Antiferromagnetic spin-1 bosons on the chain of linked triangles at filling 1/2

Each site of the infinite chain of linked triangles (each triangle has a base AA and a tip B, and a link joins each base to the next) holds any number of spin-1 bosons, with Cartesian components a, b, c, total number n and total spin S. An A site (2/3 of all) has 1 tip bond, 1 base bond and 1 link bond, and a B site has 2 tip bonds.
H = −Σ_tip K_ij − ¼ Σ_base K_ij − 0.1 Σ_link K_ij + Σ u_i, with K_ij = a_i†a_j + b_i†b_j + c_i†c_j + h.c. and u = ¾n(n − 1) + 0.15(S² − 2n).
Bound e, the lowest energy per site at mean density ⟨n⟩ = 1/2.

Bounds and percentage ranges are rounded outwards (lower ends down, upper ends up). Gaps and other percentages come from the printed numbers.

Anderson's bound writes H as a sum of overlapping cluster Hamiltonians h, each at least its lowest level. A chemical potential handles the density: replacing u by v = u + 1.3n shifts e by 0.65. Each h conserves N = Σ n, so small N can be diagonalized (levels at or near the minimum are rounded down, to certified floors). For the tail of large N, h is bounded by a sum of one-site floors, since ±K_ij ≤ n_i + n_j, and S² ≥ 0 gives u ≥ −1.05n + ¾n².
A tip bond, from A to B, has h = −K₁₂ + (20/27)v₁ + ½v₂. For N = 0…3 the lowest levels are 0, −0.2057, −0.16, 0.439. For whole n the floor is (5/9)n² − (22/27)n ≥ n − 38/27 on A and 0.375n² − 0.875n ≥ n − 2.25 on B, so h ≥ N − 395/108, which is at least 0.3425 from N = 4 on.
A base bond has h = −¼K₁₂ + (5/27)(v₁ + v₂). For N = 0…2 the lowest levels are 0, −0.0093, 0.058. For whole n the floor is (5/36)n² − (11/54)n ≥ 0.2n − 143/540 on each end, so h ≥ 0.2N − 143/270, which is at least 0.0703 from N = 3 on.
A link bond has 0.4 times the h of a base bond.
So e ≥ −0.65 + 2/3 × (−0.2057) + 1/3 × (−0.0093) + 1/3 × (−0.0038) ≥ −0.792.

Trial states bound e from above. The best Gutzwiller product of one-site states that was found has probabilities P(0), P(1), … ≈ 0.603, 0.350, 0.045, 0.002, <0.001, … with a condensate amplitude of 0.65 on A, and 0.491, 0.417, 0.085, 0.007, <0.001, … with a condensate amplitude of 0.76 on B. From its unrounded amplitudes, on-site energy 0.098 and hopping −0.761 give e ≤ −0.663. Products of clusters of 2 sites, holding 1/2 of the tip bonds and 1/2 of the link bonds, give −0.674. Matrix-product states of bond dimension 2, 4 and 8 give −0.713, −0.727 and −0.733.

In the table, a cluster's bonds first have equal weights within a class, each with its share of its ends. Then each u, n and bond gets its own weight. The chemical potential is optimized for every entry. Sectors up to the listed N (lower for a row's smaller clusters) are certified one by one, on symmetric states, which hold the lowest level by Perron–Frobenius. A star is all the bonds at one site. A star's rim is the bonds among its tips. An asterisk means that the tail's floor is reached, so a higher N could do better. Gaps from the reweighted bounds to −0.733 are relative to T = 0.776, the size of the hopping energy in the matrix-product state.
clusters | sites | N ≤ | states in the largest sector | e ≥ (equal) | e ≥ (reweighted) | gap | seconds
bonds | 2, 2, 2 | 11 | 4368 | −0.791 | −0.789 | 7.2% | 2
pairs of adjacent bonds of one class + base bonds + link bonds | 3, 2, 2 | 7 | 3312 | −0.761 | −0.756 | 3.0% | 0.8
triangles + link bonds | 3, 2 | 7 | 3312 | −0.756 | −0.755 | 2.8% | 0.5
stars | 4, 3 | 10 | 352716 | −0.758 | −0.753 | 2.6% | 230
stars with their rims | 4, 3 | 10 | 352716 | −0.753 | −0.752* | 2.4% | 220

For the stars with their rims, leaving the weights of n, of u or of the bonds unoptimized gives −0.752, −0.753 or −0.752. With all weights free, also making equivalent sites agree on every P(n) up to n = 4 gives −0.751. Thus −0.751 ≤ e ≤ −0.733, and the Gutzwiller bound is too high by 9.0% to 12% of T.

With the hopping scaled by s, using reweighted triangles + link bonds:
s | e ≥ | Gutzwiller e ≤
1/4 | −0.169 | −0.127
1/2 | −0.360 | −0.293
3/4 | −0.556 | −0.474
5/4 | −0.953 | −0.854
3/2 | −1.152 | −1.048
2 | −1.551 | −1.440
As e is concave in s, the true hopping energy at s = 1 is at least (−1.551 + 0.733)/1 = −0.818 and at most (−0.733 + 0.169)/0.75 = −0.752.